Is there a complete gap above band 1 of a hexagonal lattice with plane group p3m1?

An atom in the infinite continuum has H = −∇² + V with

V = 1.5 [sin x − sin y − sin(x − y)] − 0.8 [cos 2x + cos 2y + cos(2x − 2y)].

The coordinates are the phases bᵢ·r of the cell's reciprocal basis, so ∇² = ∂x² + ∂x∂y + ∂y², with energies in units of ħ²b₁²/2m. Reciprocal vectors G = (h, j) have integer entries, and |G|² = h² + hj + j². Bound Δ = min E₂(k) − max E₁(k), over the whole Brillouin zone of the primitive cell.

Bounds are rounded outwards (lower ones down, upper ones up), and squared distances are rounded up. Percentages and bounds on Δ come from the printed numbers, unless marked “before rounding” or “by slope”.

Term by term V ≥ −(1.5×3 + 0.8×3) = −6.9, and subdividing the cell proves V ≥ v = −3.36. Treated as separate oscillators (uncertified), the wells give no gap above band 1, to the digits shown.

well at (in units of π) | per primitive cell | V | curvatures κ | quanta √(2κ) | lowest level
(1.11, 0.22) | 3 | −3.36 | 3.09, 4.48 | 2.49, 2.99 | −0.62
(0, 0) | 1 | −2.40 | 4.80, 4.80 | 3.10, 3.10 | 0.70

Symmetry and time reversal leave 1/12 of the zone, a triangle with corners Γ = (0, 0), M = (1/2, 0) and K = (1/3, 1/3), where |k|² ≤ 1/3. Plane waves up to a cutoff give upper bounds. On the rest H(k) ≥ d(G) = (|G| − |k|max)² − 3.36. If every d exceeds −0.5, subtracting Σ V|G⟩⟨G|V/(d + 0.5) over them (Schur) gives a lower matrix, whose levels below −0.5 are lower bounds at every k. Where a coarse search puts the edges, the two matrices give:

G² up to | waves | least d | E₁ at K | E₂ at M
3 | 13 | (√4 − 0.577)² − 3.36 ≈ −1.3 | ≤ −1.66, no lower bound | ≤ −0.25, no lower bound
4 | 19 | (√7 − 0.577)² − 3.36 ≈ 0.9 | [−1.91, −1.76] | [−1.04, −0.54]
13 | 55 | (√16 − 0.577)² − 3.36 ≈ 8.4 | [−1.7949, −1.7936] | [−0.6465, −0.6432]
27 | 97 | (√28 − 0.577)² − 3.36 ≈ 18.9 | [−1.79438, −1.79437] | [−0.64548, −0.64545]

With 97 waves, the symmetry points and corners show that Δ ≤ −0.64 + 1.8 = 1.16:

k | levels for V = 0 | E₁ | E₂
Γ | 0, 1 (×6) | [−1.80, −1.79] | [−0.61, −0.60]
M | 1/4 (×2) | [−1.80, −1.79] | [−0.65, −0.64]
K | 1/3 (×3) | [−1.80, −1.79] | [−0.64, −0.63]

In between, use that H(k) − |k|² is affine in k. Cut the domain into six cells and freeze the lowest state of each centre. Its energy is at least E₁ and convex in k, so the corners prove E₁ ≤ −1.76:

corners | top Ritz value there
Γ, (1/4, 0), (1/6, 1/6) | −1.76, −1.78, −1.78
(1/6, 1/6), (1/3, 1/12), K | −1.77, −1.78, −1.76
(1/4, 0), (1/3, 1/12), (1/6, 1/6) | −1.78, −1.78, −1.78
(1/4, 0), M, (1/3, 1/12) | −1.78, −1.77, −1.79
(1/3, 1/12), (5/12, 1/6), K | −1.77, −1.79, −1.77
(1/3, 1/12), M, (5/12, 1/6) | −1.78, −1.78, −1.78

For E₂, cut the domain afresh, and in each cell add to the lower matrix a large multiple of the projector on the centre's lowest state. That has rank one, so the least eigenvalue μ is still at most E₂. For any point c, μ − |k − c|² is concave in k, so its least value at the corners bounds the whole cell. With rounded entries this gives E₂ ≥ −0.69:

corners | μ there | c | squared distance to c | least difference
Γ, (1/4, 0), (1/6, 1/6) | −0.64, −0.64, −0.65 | (0.09, 0.09) | 0.03, 0.02, 0.02 | −0.67
(1/6, 1/6), (1/3, 1/12), K | −0.65, −0.65, −0.67 | (0.27, 0.27) | 0.04, 0.03, 0.02 | −0.69
(1/4, 0), (1/3, 1/12), (1/6, 1/6) | −0.64, −0.65, −0.64 | (0.29, 0.08) | 0.02, 0.01, 0.02 | −0.66
(1/4, 0), M, (1/3, 1/12) | −0.65, −0.67, −0.65 | (0.42, 0) | 0.03, 0.01, 0.01 | −0.68
(1/3, 1/12), (5/12, 1/6), K | −0.66, −0.65, −0.66 | (0.33, 0.21) | 0.02, 0.01, 0.02 | −0.68
(1/3, 1/12), M, (5/12, 1/6) | −0.65, −0.65, −0.65 | (0.42, 0.08) | 0.01, 0.01, 0.01 | −0.66

Conversely, E₁ ≥ −1.794377 at K and E₂ ≤ −0.645457 at M, so Δ ≤ 1.148920. The slack is the distance to that, as a share of its size. Now bisect the worst cell repeatedly, each half keeping its parent's bound if that is better. Here the corner values and distances aren't rounded. For comparison, the last column uses only that √(E + 3.36) has slope at most 1 in k, with at least as many cells.

cells | max E₁ ≤ | min E₂ ≥ | Δ ≥ | slack | time | Δ ≥, by slope
1 + 1 | −1.67 | −0.79 | 0.88 | 23% | 22 ms | −0.86
6 + 6 | −1.766 | −0.676 | 1.090 | 5.1% | 0.2 s | 0.18
24 + 24 | −1.7888 | −0.6474 | 1.1414 | 0.65% | 0.7 s | 0.67
100 + 100 | −1.79362 | −0.64548 | 1.14814 | 0.068% | 3.0 s | 0.91
400 + 100 | −1.794363 | −0.645471 | 1.148892 | 0.0024% | 5.4 s | 1.04

So 1.148892 ≤ Δ ≤ 1.148920, and the gap is complete. Before rounding, the cutoff's uncertainty in the two levels behind the upper bound makes up 70% of this interval. Discarding the cells whose bounds rule them out puts the minimum within 0.037 of M, up to symmetry.

The same proof at other depths gives:

V scaled by | max E₁ | min E₂ | Δ
0.25 | [−0.09, −0.08] | [0.27, 0.28] | [0.35, 0.37]
0.5 | [−0.62, −0.61] | [0.11, 0.12] | [0.72, 0.74]
0.75 | [−1.19, −1.18] | [−0.20, −0.19] | [0.98, 1.00]
1 | [−1.794377, −1.794363] | [−0.645471, −0.645457] | [1.148892, 1.148920]